Finite-size gap criteria for a 4-state chain with a matrix-product ground state

On an infinite chain with the states |0⟩, |1⟩, |2⟩, |3⟩, Ω has amplitudes ⋯A(s₁)A(s₂)⋯, where
A(0) = [[0,1], [1,−1]]
A(1) = [[1,1], [−1,0]]
A(2) = [[1,1], [−1,1]]
A(3) = [[1,−1], [0,−1]]
In H = Σhᵢ, each h projects 2 adjacent sites on the kernel of their density matrix in Ω. Bound the bulk gap Δ.

All bounds are rounded outwards (lower ones down, upper ones up). The percentage width comes from the printed bounds, as does the percentage after “at least”, which is rounded down.

The entries of A(s₁)A(s₂) give the 2-site states that occur in Ω:
(1,1): |00⟩ − |01⟩ − |02⟩ + |10⟩ + |13⟩ + |20⟩ + |23⟩ − |30⟩ + 2|31⟩ + 2|32⟩ + |33⟩
(1,2): −|00⟩ + |02⟩ − |03⟩ + |11⟩ + 2|12⟩ − 2|13⟩ + |21⟩ + 2|22⟩ − 2|23⟩ + 2|30⟩ + |31⟩
(2,1): −|00⟩ + 2|01⟩ + 2|02⟩ + |03⟩ − |11⟩ − |12⟩ − |13⟩ + |20⟩ − 2|21⟩ − 2|22⟩ − |23⟩ − |30⟩ + |31⟩ + |32⟩
(2,2): 2|00⟩ + |01⟩ − |10⟩ − |11⟩ − |12⟩ + |13⟩ − 2|20⟩ − |21⟩ + |30⟩ − |32⟩ + |33⟩
They span 4 of 16 dimensions. Products of length 1 span all 2×2 matrices and 2 sites have exactly 4 zero-energy states. So on any longer stretch those differ only by their end indices, and Ω is the infinite chain's only one. The range of h is the orthogonal complement, spanned by these vectors:
|01⟩ + |12⟩ + |23⟩
|02⟩ − |03⟩ + |23⟩
|02⟩ + |11⟩ + |13⟩
|20⟩ − |32⟩ + |33⟩
|00⟩ − |13⟩ + |21⟩ − |22⟩
|02⟩ + |03⟩ + |22⟩ + |23⟩
|10⟩ + |12⟩ − |20⟩ − |22⟩
|21⟩ − |22⟩ + |31⟩ − |32⟩
|00⟩ + |02⟩ + |22⟩ − |30⟩ − |33⟩
|00⟩ + |03⟩ + |20⟩ + |30⟩ − |33⟩
|10⟩ − |12⟩ − |13⟩ + |23⟩ + |30⟩
|11⟩ + |12⟩ − |20⟩ − |21⟩ − |30⟩

H² is H plus anticommutators, and only those of overlapping terms can be negative. Projectors obey {h₁,h₂} ≥ −c(h₁ + h₂), where c² is the largest eigenvalue x < 1 of h₁h₂. Its distinct blocks with such an x above 0:
On the 64 states connected to |000⟩ h₁ and h₂ have ranks 48 and 48; x = 0.4486
So c ≤ 0.67: H² ≥ (1 − 2c)H has coefficient −0.34 and fails.

Finite-size criteria. Let εₘ be the least nonzero level of m consecutive terms. Here ε₄ ≥ 0.2880, so for weights wⱼ the translates of (Σwⱼhⱼ)² sum to at least ε₄(Σwⱼ)²H/4, by Cauchy–Schwarz. That sum counts the products of terms n apart with weight qₙ = Σwⱼwⱼ₊ₙ. Compared with q₁H², it lacks only products of commuting terms, which are ≥ 0, and h² = h bounds its excess.
Knabe's flat weights: w = (1, 1, 1, 1), q = (4, 3, 2, 1), so 3H² + H ≥ (4²/4)·0.2880H, and Δ ≥ 0.0506.
Gosset and Mozgunov's j(m + 1 − j): w = (2, 3, 3, 2), q = (26, 21, 12, 4), so 21H² + 5H ≥ (10²/4)·0.2880H, and Δ ≥ 0.104.

The transfer map E(X) = ΣA(s)XA(s)ᵀ is [[3,1,1,4], [−2,0,−1,1], [−2,−1,0,1], [3,−2,−2,3]] on X₁₁,X₁₂,X₂₁,X₂₂. From (x − 1)(x³ − 5x² − x − 65) = 0 its top eigenvalue is λ = 6.630, with left eigenvector L = [[1,−0.1379], [−0.1379,1.026]] and right R = [[1,−0.1344], [−0.1344,0.9746]]. The next in modulus is 3.13e^(±0.58πi), so the correlation length is 1.33.

One site has density matrix [[0.265,−0.0256,−0.120,−0.0108], [−0.0256,0.220,0.222,0.0118], [−0.120,0.222,0.297,−0.0509], [−0.0108,0.0118,−0.0509,0.218]]. A single mode Σₓe^(ikx)(Oₓ − ⟨O⟩)Ω is orthogonal to Ω, so Δ is at most its energy f/S, where f and S are the Fourier sums over all x of ⟨O₀†HOₓ⟩ and of the connected Cₓ = ⟨O₀†Oₓ⟩. Cₓ and S come from unrounded values. The 9 best distinct bounds from the |s⟩⟨t|, with k the best multiple of π/2 or π/3 for each O:
O | ⟨O⟩ | C₀, C₁, C₂ | f | k | S | Δ ≤
|0⟩⟨1| | −0.0256 | 0.219, −0.0226, −0.00965 | 0.286 − 0.0226 cos k | 2π/3 | 0.269 | 1.11
|0⟩⟨2| | −0.120 | 0.283, 0.00414, −0.0265 | 0.372 + 0.0270 cos k | π/2 | 0.345 | 1.08
|0⟩⟨3| | −0.0108 | 0.217, −0.0327, −0.00514 | 0.287 − 0.0624 cos k | π/2 | 0.228 | 1.26
|1⟩⟨0| | −0.0256 | 0.265, −0.0226, −0.00965 | 0.364 − 0.0356 cos k | 2π/3 | 0.314 | 1.22
|2⟩⟨0| | −0.120 | 0.251, 0.00414, −0.0265 | 0.332 + 0.0178 cos k | π/2 | 0.313 | 1.07
|2⟩⟨3| | −0.0509 | 0.215, 0.0107, −0.0239 | 0.266 + 0.0327 cos k | π/2 | 0.272 | 0.978
|3⟩⟨0| | −0.0108 | 0.265, −0.0327, −0.00514 | 0.3172 − 0.05630 cos k | π/2 | 0.2757 | 1.16
|3⟩⟨2| | −0.0509 | 0.295, 0.0107, −0.0239 | 0.371 + 0.0355 cos k | π/2 | 0.352 | 1.06
|3⟩⟨3| | 0.218 | 0.170, −0.0246, 0.00314 | 0.2154 − 0.007863 cos k | π | 0.2145 | 1.05
Optimizing a plane wave of one tensor B that replaces the A's on 1, 2, 3, 4 sites (12, 48, 192, 768 parameters, 4 s) gives Δ ≤ 0.207, 0.201, 0.200, 0.200 at k = 7π/12.

The lower bounds from each length follow. A semidefinite program also finds a γ for which H² − γH splits into positive m-term pieces and positive distant products, so Δ ≥ γ.
m | largest matrix | εₘ ≥ | Knabe | Gosset–Mozgunov | unknowns in the program | γ | seconds
2 | 64 | 0.3302 | none | none | 78 | 0.0563 | 0.05
3 | 256 | 0.3072 | none | 0.01 | 1830 | 0.178 | 4
4 | 1024 | 0.2880 | 0.0506 | 0.104 | – | not run | 1

So 0.178 ≤ Δ ≤ 0.200, a width of 11% of the upper bound. The level ε₄ exceeds Δ by at least 44%.

Multiplying A(3) by t and rebuilding h gives these brackets, from γ on 3 terms and B on 3 sites:
t | correlation length | Δ
1/3 | 1.70 | 0.0596 to 0.0679
1/2 | 1.64 | 0.0889 to 0.102
1 | 1.33 | 0.178 to 0.200
2 | 0.708 | 0.180 to 0.188
3 | 1.89 | 0.0312 to 0.0507